Intermediate Hamiltonians for a cored Dehnen halo

In the continuum in three dimensions, H = −½∇² + V(r) (ħ = 1, unit mass), with V(r) = −3(1 + 2r)/(1 + r)². Bound the lowest level E with ℓ = 0 and with ℓ = 1, by splitting off a solvable Coulomb Hamiltonian H₀ and projecting the rest on N functions. Errors, in brackets, are relative to the binding energy.

Bounds are rounded outwards (lower ones down, upper ones up), and the Sturmians' κ and Z in the safe direction. Errors come from the printed numbers.

Write H = H₀ + W with W > 0. By Cauchy–Schwarz, W ≥ Σ|i⟩(B⁻¹)ᵢⱼ⟨j| for any N functions, where Bᵢⱼ = ⟨i|1/W|j⟩. Bazley takes H₀'s lowest eigenstates, so the levels are bounded below by those of an N×N matrix, but capped at the first level of H₀ that is left out. Ritz's upper bound uses ⟨i|W|j⟩ in place of B⁻¹. Integrals and eigenvalues are enclosed in interval arithmetic, and errors are measured from the middle of a validated node count's interval. The tables give that matrix's lowest eigenvalue, the cap, and the resulting bounds.

For ℓ = 0, −1.56639354 < E < −1.56639353, and the next level is between −0.9061 and −0.9060. The base potential −6/r leaves W = 3(2 + 3r)/(r(1 + r)²). H₀'s levels begin −18, −4.5 and −2, and its first two reduced radial functions are r e^(−6r) and (1 − 3r)r e^(−3r). In the first, ⟨1/W⟩ ≈ 0.0494619, whose inverse 20.2176 replaces ⟨W⟩ ≈ 33.1306. For N = 2, with normalized functions, B ≈ [[0.0494619, −0.0236821], [−0.0236821, 0.284845]] and B⁻¹ ≈ [[21.0558, 1.75058], [1.75058, 3.65623]].
N | matrix's lowest | cap | lower | Ritz | lower, next level
1 | 2.218 | −4.5 | −4.50 (187%) | 15.2 (1070%) | −4.50 (397%)
2 | −1.5143 | −2 | −2.00 (28%) | −1.19 (24%) | −2.00 (121%)
3 | −1.5888 | −9/8 | −1.589 (1.4%) | −1.554 (0.79%) | −1.125 (24%)
4 | −1.5888 | −0.72 | −1.589 (1.4%) | −1.554 (0.79%) | −0.919 (1.4%)
6 | −1.5887 | −18/49 | −1.589 (1.4%) | −1.554 (0.79%) | −0.918 (1.3%)
The cap sets the lower bound on E at N = 1 and 2.

The deeper base −12/r, tuned for N = 6, has the levels −72, −18 and −8. In its lowest state, ⟨1/W⟩ ≈ 0.01085892, whose inverse 92.0902 replaces ⟨W⟩ ≈ 141.044. For N = 2, with normalized functions, B ≈ [[0.01085892, −0.004314615], [−0.004314615, 0.04759780]] and B⁻¹ ≈ [[95.5310, 8.65963], [8.65963, 21.7943]].
N | matrix's lowest | cap | lower | Ritz | lower, next level
1 | 20.09 | −18 | −18.0 (1050%) | 69.1 (4510%) | −18.0 (1890%)
2 | 0.534 | −8 | −8.00 (411%) | 1.83 (217%) | −8.00 (783%)
3 | −1.358 | −4.5 | −4.50 (187%) | −1.19 (24%) | −4.50 (397%)
4 | −1.56752 | −2.88 | −2.88 (84%) | −1.543 (1.5%) | −2.88 (218%)
6 | −1.57526 | −72/49 | −1.5753 (0.57%) | −1.5608 (0.36%) | −1.470 (62%)
The cap sets the lower bound on E at N = 1, 2, 3 and 4.

Bound Coulomb states are not complete, but the Sturmians Sₙ, which are r e^(−κr) times Laguerre polynomials orthonormal in the weight 1/r, are. With a base −Z/r, they make H₀ + ½κ² diagonal, with entries κ(n + 1) − Z for n = 0, 1, …. Projecting W on Sₙ/r then proves E ≥ −½κ² if that diagonal plus B⁻¹ is positive, and no omitted entry is negative. Any Z ≥ 6 keeps W positive, and Z is taken about as large as the omitted entries allow. The Ritz column uses its own κ, at which −½κ² is its result. For N = 1, κ = 3 and Z = 6 give the entries −3 and 0, and B⁻¹ ≈ 5.04745 lifts the first to 2.0. For N = 2, κ = 2 and Z = 6 give the entries −4, −2 and 0. Then B ≈ [[0.2151233, −0.03651966], [−0.03651966, 0.2683802]], and the sum [[0.758417, 0.647499], [0.647499, 1.81417]] has determinant 0.96.
N | κ | Z | lower | Sturmian Ritz | time
1 | 3 | 6 | −4.50 (187%) | −1.14 (27%) | 60 ms
2 | 2 | 6 | −2.00 (28%) | −1.534 (2.1%) | 0.2 s
3 | 1.76997 | 7 | −1.5663970 (0.00022%) | −1.56624 (0.0098%) | 0.3 s
From below, three Sturmians beat the best result with six bound states.

For ℓ = 1, −1.08445065 < E < −1.08445064, and the next level is between −0.69075 and −0.69074. With the base −6/r, H₀'s levels begin −4.5, −2 and −9/8, and its first two reduced radial functions are r²e^(−3r) and (1 − r)r²e^(−2r). In the first, ⟨1/W⟩ ≈ 0.2225834, whose inverse 4.49270 replaces ⟨W⟩ ≈ 6.59837. For N = 2, with normalized functions, B ≈ [[0.22258336, −0.12318077], [−0.12318077, 0.87316330]] and B⁻¹ ≈ [[4.873158, 0.6874766], [0.6874766, 1.242246]].
N | matrix's lowest | cap | lower | Ritz | lower, next level
1 | −0.007 | −2 | −2.00 (84%) | 2.10 (294%) | −2.00 (190%)
2 | −1.08245 | −9/8 | −1.125 (3.7%) | −1.005 (7.3%) | −1.125 (63%)
3 | −1.08650 | −0.72 | −1.0865 (0.19%) | −1.0826 (0.17%) | −0.720 (4.2%)
4 | −1.08603 | −0.5 | −1.0861 (0.15%) | −1.08348 (0.090%) | −0.6934 (0.38%)
6 | −1.08569 | −9/32 | −1.0857 (0.12%) | −1.08382 (0.058%) | −0.6927 (0.28%)
The cap sets the lower bound on E at N = 1 and 2.

The deeper base −11/r, tuned for N = 6, has the levels −121/8, −121/18 and −121/32. In its lowest state, ⟨1/W⟩ ≈ 0.04741818, whose inverse 21.0890 replaces ⟨W⟩ ≈ 27.5451. For N = 2, with normalized functions, B ≈ [[0.04741818, −0.01944161], [−0.01944161, 0.1357175]] and B⁻¹ ≈ [[22.4049, 3.20951], [3.20951, 7.82801]].
N | matrix's lowest | cap | lower | Ritz | lower, next level
1 | 5.964 | −121/18 | −6.73 (521%) | 12.5 (1250%) | −6.73 (874%)
2 | −0.260 | −121/32 | −3.79 (249%) | 0.19 (118%) | −3.79 (449%)
3 | −1.0077 | −2.42 | −2.42 (123%) | −0.95 (12%) | −2.42 (250%)
4 | −1.08293 | −121/72 | −1.69 (56%) | −1.0807 (0.35%) | −1.681 (143%)
6 | −1.0844951 | −121/128 | −1.084496 (0.0042%) | −1.084406 (0.0041%) | −0.946 (37%)
The cap sets the lower bound on E at N = 1, 2, 3 and 4.

With Sturmians, the entries are κ(n + 2) − Z. For N = 1, κ = 2 and Z = 6 give the entries −2 and 0, and B⁻¹ ≈ 3.74102 lifts the first to 1.7. For N = 2, κ = 1.5 and Z = 6 give the entries −3, −1.5 and 0. Then B ≈ [[0.3031443, −0.07204868], [−0.07204868, 0.3764465]], and the sum [[0.455965, 0.661442], [0.661442, 1.28301]] has determinant 0.15.
N | κ | Z | lower | Sturmian Ritz | time
1 | 2 | 6 | −2.00 (84%) | −0.89 (18%) | 60 ms
2 | 1.5 | 6 | −1.125 (3.7%) | −1.0747 (0.90%) | 0.2 s
3 | 1.472719034 | 7.3 | −1.084450677 (3.0×10⁻⁶%) | −1.0844488 (0.00017%) | 0.4 s
From below, three Sturmians beat the best result with six bound states.